Raising a lower bound with cutting planes, one fixed square at a time: 4 electrons in 6 orbitals of carbon disulfide

Carbon disulfide (CS₂, SMILES S=C=S, with its heavy atoms numbered from the left). Bond lengths in Å: S1–C, C–S3 1.55. We keep 4 electrons in 6 localized RHF/cc-pVDZ orbitals, and freeze the other 34. Filled in the mean field: 1 = π(S1–C), 2 = π(C–S3). Empty: 3 = π*(S1–C–S3), 4 = outer π(S1–C–S3), 5 = outer π′(S1–C–S3), 6 = outer σ(S1–C–S3). Outer orbitals lie beyond the valence shells.

Let a_p and b_p remove an up and a down electron from orbital p, and E_pq = a_p†a_q + b_p†b_q. Then H = Σ h_pq E_pq + ½ Σ (pq|rs) (E_pq E_rs − δ_qr E_ps) is defined by these rounded integrals, with h_pq = h_qp and (pq|rs) = (qp|rs) = (rs|pq). Any others are set to zero. That can drop small repulsion integrals. With that and the rounding, this H is only a model of the active space. Energies are in millihartree.
h11 = −1319, h22 = −1319, h33 = −1113, h44 = −549, h55 = −498, h66 = −489, h12 = −100, h13 = 77, h14 = −76, h15 = 61, h23 = 77, h24 = 76, h25 = 61, h35 = 6
(11|11) = 429, (11|22) = 227, (11|33) = 347, (11|44) = 329, (11|55) = 301, (11|66) = 327, (22|22) = 429, (22|33) = 347, (22|44) = 329, (22|55) = 301, (22|66) = 327, (33|33) = 434, (33|44) = 350, (33|55) = 338, (33|66) = 343, (44|44) = 351, (44|55) = 297, (44|66) = 328, (55|55) = 303, (55|66) = 298, (66|66) = 337
(12|12) = 14, (13|13) = 79, (14|14) = 41, (15|15) = 29, (16|16) = 42, (23|23) = 79, (24|24) = 41, (25|25) = 29, (26|26) = 42, (34|34) = 24, (35|35) = 46, (36|36) = 25, (45|45) = 8, (46|46) = 8, (56|56) = 11
(11|12) = 11, (11|13) = 37, (11|14) = 49, (11|15) = −50, (11|23) = −69, (11|24) = −8, (11|25) = −7, (11|34) = −30, (11|35) = 4, (11|45) = −10, (22|12) = 11, (22|13) = −69, (22|14) = 8, (22|15) = −7, (22|23) = 37, (22|24) = −49, (22|25) = −50, (22|34) = 30, (22|35) = 4, (22|45) = 10, (33|12) = 36, (33|13) = −66, (33|14) = 36, (33|15) = −45, (33|23) = −66, (33|24) = −36, (33|25) = −45, (33|35) = 52, (44|12) = 14, (44|13) = −22, (44|14) = 33, (44|15) = −31, (44|23) = −22, (44|24) = −33, (44|25) = −31, (44|35) = 8, (55|12) = 20, (55|13) = −34, (55|14) = 26, (55|15) = −20, (55|23) = −34, (55|24) = −26, (55|25) = −20, (55|35) = 18, (66|12) = 10, (66|13) = −14, (66|14) = 27, (66|15) = −26, (66|23) = −14, (66|24) = −27, (66|25) = −26
(12|13) = −25, (12|14) = 10, (12|15) = −3, (12|23) = −25, (12|24) = −10, (12|25) = −3, (12|35) = 20, (13|14) = −12, (13|15) = −7, (13|23) = 13, (13|24) = 18, (13|25) = 20, (13|34) = −16, (13|35) = −38, (13|45) = −2, (14|15) = −9, (14|23) = −18, (14|34) = −3, (14|35) = 9, (14|45) = −9, (15|23) = 20, (15|25) = 6, (15|34) = 5, (15|35) = −10, (16|26) = 4, (16|36) = 4, (16|56) = 5, (23|24) = 12, (23|25) = −7, (23|34) = 16, (23|35) = −38, (23|45) = 2, (24|25) = 9, (24|34) = −3, (24|35) = −9, (24|45) = −9, (25|34) = −5, (25|35) = −10, (26|36) = 4, (26|56) = 5, (36|56) = −5

E₀ is the lowest energy of this finite-basis H for 4 electrons with total spin 0. ⟨H⟩ is linear in the moments γ_pq = ⟨E_pq⟩ and Γ(pq|rs) = ⟨E_pq E_rs⟩ − δ_qr γ_ps, the spin-free one- and two-electron reduced density matrices (RDMs). As H is real, we can take the state to be real, with γ_pq = γ_qp and Γ(pq|rs) = Γ(rs|pq) = Γ(qp|sr). Minimizing ⟨H⟩ over all values of the moments that meet a chosen set of necessary conditions is a semidefinite program, and gives a lower bound (the variational 2-RDM method, or bootstrap).

Our operators are the excitations E_pq, the triplet excitations M_pq = √6 b_p†a_q, the singlet pairs S_pq = b_q a_p + b_p a_q, the triplet pairs T_pq = √6 a_q a_p, the hole pairs S† and T†, and c_p = √2 a_p and c†. The square roots only clear fractions. Averaging a state over all directions of its spin leaves γ and Γ unchanged, so we always do so, for trial states too. Then γ and Γ determine the averages of our operators' products, through ⟨a_p†a_q⟩ = γ_pq/2, ⟨a_p†b_r†b_s a_q⟩ = [2Γ(pq|rs) + Γ(ps|rq)]/6 and ⟨a_p†a_r†a_s a_q⟩ = [Γ(pq|rs) − Γ(ps|rq)]/6, and the same with a and b exchanged.

The N-representability conditions that we impose are:
- Sum rules, two for the number of electrons and one for the total spin: Σ γ_pp = 4, Σ_r Γ(pq|rr) = 3γ_pq and Σ_r Γ(pr|rq) = 0.
- The square O†O has ⟨O†O⟩ ≥ 0 for every real combination O of the operators in a chosen basis, so that their moment matrix ⟨A†B⟩ is positive semidefinite. It has a block for each type of operator, and the constant 1 counts as type E. Complete blocks give the P (S, T), Q (S†, T†) and G (E, M) conditions.

For a cubic operator O, the three-body terms cancel in the anticommutator {O†, O} = O†O + OO†, which we take as its square. So ⟨{O†, O}⟩ ≥ 0 is one more condition on the same moments (Erdahl). Cubic operators in the basis get blocks of their own, with entries ⟨{A†, B}⟩. The blocks Ec and Ma hold the products E_pq c_r (spin 1/2) and M_pq a_r (spin 3/2), and if complete they give the T2 condition. Sc and Ta hold S_pq c_r (spin 1/2) and T_pq a_r (spin 3/2), and give T1. Not all are independent, as S_pq c_r + S_qr c_p + S_rp c_q = 0.

This H is small enough to diagonalize, so we do that first. To make a trial state, we take the main kets of the exact lowest state, and optimize and round their amplitudes. This trial state, which we don't normalize, gives an upper bound. In its kets, pq creates the singlet pair a_p†b_q† + a_q†b_p†, and pp creates a_p†b_p†.
ψ = 1000|11 22⟩ − 105|11 33⟩ − 105|22 33⟩ − 24|11 23⟩ − 24|13 22⟩ + 22|12 35⟩ − 21|11 44⟩ − 21|22 44⟩ − 20|11 66⟩ − 20|22 66⟩ − 14|11 55⟩ − 14|22 55⟩ − 13|13 24⟩ + 13|14 23⟩ − 12|11 34⟩ + 12|11 35⟩ + 12|22 34⟩ + 12|22 35⟩ + 6|33 44⟩ + 5|33 66⟩ − 4|11 45⟩ + 4|14 33⟩ + 4|22 45⟩ − 4|24 33⟩ + 4|33 55⟩ − 3|15 33⟩ − 3|25 33⟩ + 2|11 24⟩ + 2|12 55⟩ + 2|13 55⟩ − 2|14 22⟩ + 2|23 55⟩ − |11 25⟩ + |13 66⟩ + |14 35⟩ − |15 22⟩ + |23 66⟩ − |24 35⟩ + |44 66⟩
Its energy is U ≈ −3564.589, and its correlation energy, counted from its first ket, is 27. The orbitals hold 1.97, 1.97, 0.05, 0.00, 0.00 and 0.00 electrons, each rounded separately. By the gap we mean U minus the lower bound, and by a gain or loss a rise or fall of the lower bound. We also use E₀ to judge our progress and decide when to stop.

We start with every linear and quadratic operator in the basis. The bound is then −3565.452.

Instead of enlarging the basis, we now add cutting planes: single conditions ⟨{O†, O}⟩ ≥ 0, in which O has up to 6 terms with fixed coefficients. The most violated cut on a few operators is the lowest eigenvector of their moment matrix at the minimizer. We also try 1 − θ times that matrix plus θ times the trial state's, which favours an O that nearly annihilates ψ. The eigenvectors are scaled and rounded to integers.

If the square averages to −v at the minimizer and to s in ψ, then moving the minimizer a fraction v/(v + s) of the way to ψ satisfies the cut. So its gain has the ceiling gap × v/(v + s). At each step we search the cubic operators for small sets that give a violated cut, and shortlist up to ten by cheap estimates that use ψ. We make their cuts for θ = 0, 0.5, 0.8 and 0.95, and discard any that the minimizer satisfies. We try the rest by solving again, and keep the best. Those that we show or work through are picked afterwards: the winner, and a random sample that favours cuts from the same set. Choices are made before rounding, and ties or very near ties are broken arbitrarily. Gains, losses and computed bounds follow from the rounded gaps, so a very small gain or loss shows as zero. Moments, matrix entries, weights and other diagnostics are each rounded from unrounded values, so they can disagree in the last digits, or show as zero when small. Numbers are computed in floating point unless they are called proved. Proved bounds are rounded outwards, and the windows between them come from the printed numbers, as do percentages. By the minimizer we mean the optimal moments, taken near their analytic centre if they aren't unique.

The dual solution is a certificate: it writes ⟨H⟩ as the bound plus nonnegative terms, such as weighted squares. A term's slack is its value in ψ, so the slacks add up to the gap and show where the bound, or ψ, falls short. In a tight certificate, an operator's square can therefore have a large weight only if the operator nearly annihilates ψ. A certificate's split into squares isn't unique, so squares that we quote in different places can come from different splits.

Step 1. The gap is 0.863. We try 18 cuts, and show 4.
Slack in each block or other part of the certificate, leaving out any that rounds to zero: E 0.22, M 0.26, S 0.19, S† 0.06, T 0.13.
Terms with most slack, taking at most one from each block: the square of M13 − M23 + 0.87 M45 + 0.86 M54 + … with weight 11 has 0.09; the square of S14 − S24 − 0.36 S13 − 0.36 S23 + … with weight 70 has 0.09.
The minimizer has Γ(46|64) = −0.0007 (0.0000 in ψ; coefficient 8 in ⟨H⟩, counting every term with this moment). For A = E64c6 and B = E66c4,
⟨{A†, A}⟩ = 2γ66 + Γ(44|66) + 2Γ(46|64) − Γ(66|66) = 0.00118
⟨{A†, B}⟩ = −γ66 − Γ(66|66) = −0.00358, ⟨{B†, B}⟩ = 2γ66 + 2Γ(66|66) = 0.0072
In ψ, these entries are 0.00161; −0.00322, 0.00644.
θ | O | ⟨{O†, O}⟩ | in ψ | ceiling | gain
0 | 2A + B | −0.0024 | 0 | 0.86 | 0.016
0 | 6 M12a3 + 5 M11a2 + 5 M21a3 + 2 M11a4 + 2 M12a4 + 2 M31a3 | −0.26 | 0.19 | 0.50 | 0.031
0.95 | 9 M53a5 + M44a5 | −0.049 | 0.022 | 0.60 | 0.009
0.5 | M61a6 − M62a6 | −0.0013 | 0 | 0.86 | 0.017
We keep the square of 6 M12a3 + 5 M11a2 + 5 M21a3 + 2 M11a4 + 2 M12a4 + 2 M31a3. Since M12a4 takes an electron from the nearly empty outer π(S1–C–S3), and its adjoint puts an electron into the nearly full π(C–S3), both nearly annihilate ψ, and its square averages to only 0.077 there.

Step 2. The gap is 0.832. We try 14 cuts, and show 4.
The minimizer has Γ(16|62) = −0.00035 (0.00000 in ψ; coefficient 8 in ⟨H⟩) and Γ(26|62) = −0.0003 (−0.0008 in ψ; coefficient 42 in ⟨H⟩). For A = M61a6 and B = M62a6,
⟨{A†, A}⟩ = 3γ66 − Γ(11|66) − 2Γ(16|61) − 3Γ(66|66) = −0.0003
⟨{A†, B}⟩ = −Γ(12|66) − 2Γ(16|62) = 0.00034, ⟨{B†, B}⟩ = 3γ66 − Γ(22|66) − 2Γ(26|62) − 3Γ(66|66) = −0.0003
In ψ, these entries are 0; 0, 0.
θ | O | ⟨{O†, O}⟩ | in ψ | ceiling | gain
0 | A − B | −0.0013 | 0 | 0.83 | 0.019
0.8 | 9 M21a2 + 6 M21a4 + 5 M12a4 − 4 M21a3 + 3 M11a2 − 2 M42a3 | −0.39 | 0.30 | 0.47 | 0.026
0.5 | 16 M53a5 + 4 M12a3 + 4 M21a3 + 2 M31a3 − 2 M33a5 + M12a4 | −0.34 | 0.15 | 0.58 | 0.040
0.8 | 14 M53a5 + M12a3 + M21a3 − M33a5 | −0.13 | 0.060 | 0.57 | 0.014
We keep the square of 16 M53a5 + 4 M12a3 + 4 M21a3 + 2 M31a3 − 2 M33a5 + M12a4. Since M21a3 puts an electron into the nearly full π(C–S3), and its adjoint puts an electron into the nearly full π(S1–C), both nearly annihilate ψ, and its square averages to only 0.074 there.

Step 3. The gap is 0.792. We try 15 cuts, and show 4.
The minimizer has Γ(16|62) = −0.0004 (0.0000 in ψ; coefficient 8 in ⟨H⟩) and Γ(26|62) = −0.0003 (−0.0008 in ψ; coefficient 42 in ⟨H⟩). For A = M61a6 and B = M62a6,
⟨{A†, A}⟩ = 3γ66 − Γ(11|66) − 2Γ(16|61) − 3Γ(66|66) = −0.0003
⟨{A†, B}⟩ = −Γ(12|66) − 2Γ(16|62) = 0.00039, ⟨{B†, B}⟩ = 3γ66 − Γ(22|66) − 2Γ(26|62) − 3Γ(66|66) = −0.00026
In ψ, these entries are 0; 0, 0.
θ | O | ⟨{O†, O}⟩ | in ψ | ceiling | gain
0 | A − B | −0.0013 | 0 | 0.79 | 0.021
0.95 | 2 E64c6 + E66c4 | −0.0027 | 0 | 0.79 | 0.022
0 | 4 M41a4 − 3 M12a3 − 3 M21a3 − 3 M43a4 − 2 M11a2 + 2 M21a2 | −0.049 | 0.013 | 0.63 | 0.057
0.8 | 15 M61a6 − M41a4 | −0.080 | 0.0040 | 0.75 | 0.004
We keep the square of 4 M41a4 − 3 M12a3 − 3 M21a3 − 3 M43a4 − 2 M11a2 + 2 M21a2.

Step 4. The gap is 0.735. We try 16 cuts, and show 7.
The minimizer has Γ(16|61) = −0.00047 (−0.00078 in ψ; coefficient 42 in ⟨H⟩) and Γ(46|64) = −0.0006 (0.0000 in ψ; coefficient 8 in ⟨H⟩). For A = M61a6 and B = M41a4,
⟨{A†, A}⟩ = 3γ66 − Γ(11|66) − 2Γ(16|61) − 3Γ(66|66) = −0.0001749
⟨{A†, B}⟩ = −Γ(44|66) − 2Γ(46|64) = 0.00051, ⟨{B†, B}⟩ = 3γ44 − Γ(11|44) − 2Γ(14|41) − 3Γ(44|44) = 0.004
In ψ, these entries are 0; 0, 0.004.
θ | O | ⟨{O†, O}⟩ | in ψ | ceiling | gain
0 | 6A − B | −0.0084 | 0.0040 | 0.50 | 0.001
0.5 | 10A − B | −0.024 | 0.0040 | 0.63 | 0.001
0.8 | 20A − B | −0.086 | 0.0040 | 0.70 | 0.001
0.95 | A | −0.00017 | 0 | 0.74 | 0.001
0.95 | 2 E64c6 + E66c4 | −0.0020 | 0 | 0.74 | 0.009
0.5 | 11 M42a4 − 10 M41a4 + 3 M12a4 + 3 M21a4 − 2 M52a4 − M32a4 | −0.11 | 0.092 | 0.40 | 0.003
0 | M61a6 − M62a6 | −0.0010 | 0 | 0.74 | 0.011
We keep the square of M61a6 − M62a6.

Step 5. The gap is 0.724. We try 13 cuts, and show 5.
The minimizer has Γ(22|24) = 0.0076 (0.0065 in ψ; coefficient −98 in ⟨H⟩). For A = M21a2, B = M21a4, C = M12a4, D = M33a4, F = M11a5 and G = M42a3,
⟨{A†, A}⟩ = 3γ22 − Γ(11|22) − 2Γ(12|21) − 3Γ(22|22) = 0.00946
⟨{A†, B}⟩ = Γ(11|24) − Γ(12|41) − 3Γ(22|24) = −0.006685, ⟨{B†, B}⟩ = 3γ22 − 2Γ(11|22) + Γ(11|44) − Γ(12|21) − Γ(14|41) − 2Γ(22|44) − Γ(24|42) = 0.07597
⟨{A†, C}⟩ = 3Γ(12|14) = 0.00367, ⟨{B†, C}⟩ = −3Γ(12|12) = −0.068556, ⟨{C†, C}⟩ = 3γ11 − 2Γ(11|22) − 2Γ(11|44) − Γ(12|21) − Γ(14|41) + Γ(22|44) − Γ(24|42) = 0.0753
⟨{A†, D}⟩ = 0, ⟨{B†, D}⟩ = −Γ(12|33) − 2Γ(13|32) = −0.00692, ⟨{C†, D}⟩ = −Γ(12|33) − 2Γ(13|32) = −0.00692, ⟨{D†, D}⟩ = 3γ33 − 3Γ(33|33) − Γ(33|44) − 2Γ(34|43) = 0.0203
⟨{A†, F}⟩ = −2Γ(12|25) − Γ(15|22) = 0.00450, ⟨{B†, F}⟩ = −2Γ(12|45) − Γ(15|42) = 0.00268, ⟨{C†, F}⟩ = Γ(12|54) − Γ(14|52) = 0.00114, ⟨{D†, F}⟩ = 0, ⟨{F†, F}⟩ = 3γ11 − 3Γ(11|11) − Γ(11|55) − 2Γ(15|51) = 0.01434
⟨{A†, G}⟩ = Γ(12|43) + 2Γ(13|42) = 0.01908, ⟨{B†, G}⟩ = 0, ⟨{C†, G}⟩ = −3Γ(14|34) = −0.00277, ⟨{D†, G}⟩ = 3Γ(24|34) = 0.0028, ⟨{F†, G}⟩ = 0, ⟨{G†, G}⟩ = 3γ44 + Γ(22|33) − 2Γ(22|44) − Γ(23|32) − Γ(24|42) − 2Γ(33|44) − Γ(34|43) = 0.076
In ψ, these entries are 0.01143; −0.00448, 0.07711; 0.00424, −0.06995, 0.0771; 0, −0.00701, −0.00701, 0.02195; 0.00341, 0.00257, 0.00066, 0, 0.0151; 0.0188, 0, −0.0029, 0.0029, 0, 0.074.
θ | O | ⟨{O†, O}⟩ | in ψ | ceiling | gain
0 | 12A + 10B + 9C + 7D − 6F − 3G | −0.17 | 1.1 | 0.097 | 0.001
0.5 | 10B + 9C + 8A + 7D − 5F − 2G | −0.083 | 0.71 | 0.076 | 0.000
0.5 | 3 M31a3 + 3 M32a3 − M51a3 − M52a3 | −0.0053 | 0.0035 | 0.44 | 0.000
0.5 | 11 M21a2 + 10 M42a4 + 7 M21a4 + 6 M12a4 − 4 M21a3 + 3 M41a5 | −0.48 | 0.40 | 0.39 | 0.015
0 | 10 M21a2 + 8 M42a4 + 7 M21a4 + 6 M12a4 − 4 M21a3 | −0.34 | 0.45 | 0.31 | 0.010
We keep the square of 11 M21a2 + 10 M42a4 + 7 M21a4 + 6 M12a4 − 4 M21a3 + 3 M41a5.

Step 6. The gap is 0.709. We try 14 cuts, and show 4.
For A = M65a6 and B = M62a6,
⟨{A†, A}⟩ = 3γ66 − Γ(55|66) − 2Γ(56|65) − 3Γ(66|66) = −0.00010
⟨{A†, B}⟩ = −Γ(25|66) − 2Γ(26|65) = 0.0000565, ⟨{B†, B}⟩ = 3γ66 − Γ(22|66) − 2Γ(26|62) − 3Γ(66|66) = 0.00005
In ψ, these entries are 0; 0, 0.
θ | O | ⟨{O†, O}⟩ | in ψ | ceiling | gain
0 | 2A − B | −0.00058 | 0 | 0.71 | 0.000
0 | 10 M11a2 + 6 M12a4 + 5 M21a4 + 4 M12a3 + 3 M21a2 − 2 M41a3 | −0.19 | 0.33 | 0.259 | 0.008
0.8 | 9 M11a2 + 5 M12a4 + 4 M21a4 + 3 M12a3 − 2 M41a3 | −0.075 | 0.25 | 0.164 | 0.002
0 | 13 M11a2 − 12 M41a4 + 8 M12a4 + 7 M21a4 + 5 M12a3 + 4 M41a5 | −0.30 | 0.47 | 0.276 | 0.007
We keep the square of 10 M11a2 + 6 M12a4 + 5 M21a4 + 4 M12a3 + 3 M21a2 − 2 M41a3.

With 6 cuts, the bound is −3565.290 and the gap is 0.701. We stop here, because our limited search finds no candidate that gains much, though a wider one might. These are the cuts' weights in the final certificate, and what each is now worth:
step | gain when added | weight now | loss if removed now
1 | 0.031 | 0 | 0.000
2 | 0.040 | 0.19 | 0.031
3 | 0.057 | 1.6 | 0.043
4 | 0.011 | 26 | 0.016
5 | 0.015 | 0.013 | 0.000
6 | 0.008 | 0.086 | 0.008
Putting the cuts' terms into the basis instead (17 more operators), so that the solver can choose the coefficients, leaves a gap of 0.642.

Completing every cubic block would leave a gap of 0.028.

The sum-of-squares certificate for the conditions that we chose, rounded to rational numbers and verified in exact arithmetic, proves E₀ ≥ −3565.291.

With the trial state, we have proved −3565.291 ≤ E₀ ≤ −3564.589, a window of 0.702, or 2.6% of ψ's correlation energy. Our earlier diagonalization gave E₀ ≈ −3564.611, so the lower bound is off by 0.680 and the upper by 0.022.